Delsarte–Yudin bounds for 51 particles on the sphere S² with the attractive–repulsive power law r⁶ − 10r²

N = 51 classical particles lie on the unit sphere in ℝ³, and r is the chord between two. The energy E sums r⁶ − 10r² over all 1275 pairs, and E₀ is its minimum. Particles may coincide.

Bounds are rounded outwards (lower ones down, upper ones up). Gaps and the slack on the trial come from the printed bounds.

Write r⁶ − 10r² as f(t), with t = x·y = 1 − r²/2. The zonal polynomials of S² are P₁ = t, P₂ = (3t² − 1)/2, P₃ = (5t³ − 3t)/2, P₄ = (35t⁴ − 30t² + 3)/8, P₅ = (63t⁵ − 70t³ + 15t)/8, … By the addition theorem, each structure factor S_k = 1 + (2/51) Σ_pairs P_k(t) is a sum of squares. For h = Σ c_k P_k,
E = 1300.5 c₀ − 25.5 h(1) + Σ_pairs (f − h) + 25.5 Σ_(k≥1) c_k S_k,
so E₀ ≥ 1300.5 c₀ − 25.5 h(1) if h ≤ f and c₁, c₂, … ≥ 0. Numerically f = −4.00 − 8.80 P₁ + 16.0 P₂ − 3.20 P₃. The negative P₁ term rules out h = f.

Linear programs find h, and interval arithmetic proves h ≤ f. The dual optimum (uncertified) gives a particle w partners at each contact point t, and its first negative S_k shows the least degree worth trying next.
degree | t (w) with w ≥ 0.01 | f(t) | lower bound | next S_k ≤ −0.002 (k ≤ 30) | seconds
1 | 0.087 (50) | −12.172 | −15519 | S₂ = −23 | 0.04
2 | 0.225 (35.8), 1 (14.2) | −11.776, 0 | −10755 | – | 0.02

The best of 300 descents puts the particles on 3 sites, to within r = 0.02: 3 sites holding 17. Pairs of sites lie at t = 0.087 (×3). Its S_k start 20, 0.39, 13, 29, 22, 8.0. Its verified energy gives −10755 ≤ E₀ ≤ −10552. Random positions average −5100, so the correlation energy (the amount that the upper bound saves) is 5452. Relative to the correlation energy, the gap is 91% at degree 1 and 3.7% at 2.

A short certificate is exactly
h = −8.271 + 8.27 P₂,
with h ≤ f proved on 10 subintervals. It has h(1) = −0.001 against f(1) = 0, so E₀ ≥ −10757. Its slack on the trial is 205. From unrounded values, S₂ supplies 40.1% of that. The table shares out the rest, assigning the trial's pairs to the nearest local minimum of f − h.
t | P₂ | f | h | pairs | share of slack
0.225 | −0.424 | −11.776 | −11.778 | 867 | 59.7%
1 | 1 | 0 | −0.001 | 408 | 0.2%

The same h gives E₀ ≥ −4.1355N² + 0.0005N for every N.
N | lower | trial's sites × occupancy | upper
49 | −9930 | 1×17 + 2×16 | −9737
50 | −10339 | 2×17 + 1×16 | −10138
51 | −10757 | 3×17 | −10552
52 | −11183 | 1×18 + 2×17 | −10966
53 | −11617 | 2×18 + 1×17 | −11392

Must particles come close? If all pairs have r ≥ r₀, h ≤ f is only needed there, and degree 30 gives E ≥ −10753 for r₀ = 0.05, E ≥ −10718 for r₀ = 0.1 and E ≥ −10417 for r₀ = 0.2. The last exceeds the upper bound, so every ground state has a pair with r < 0.2.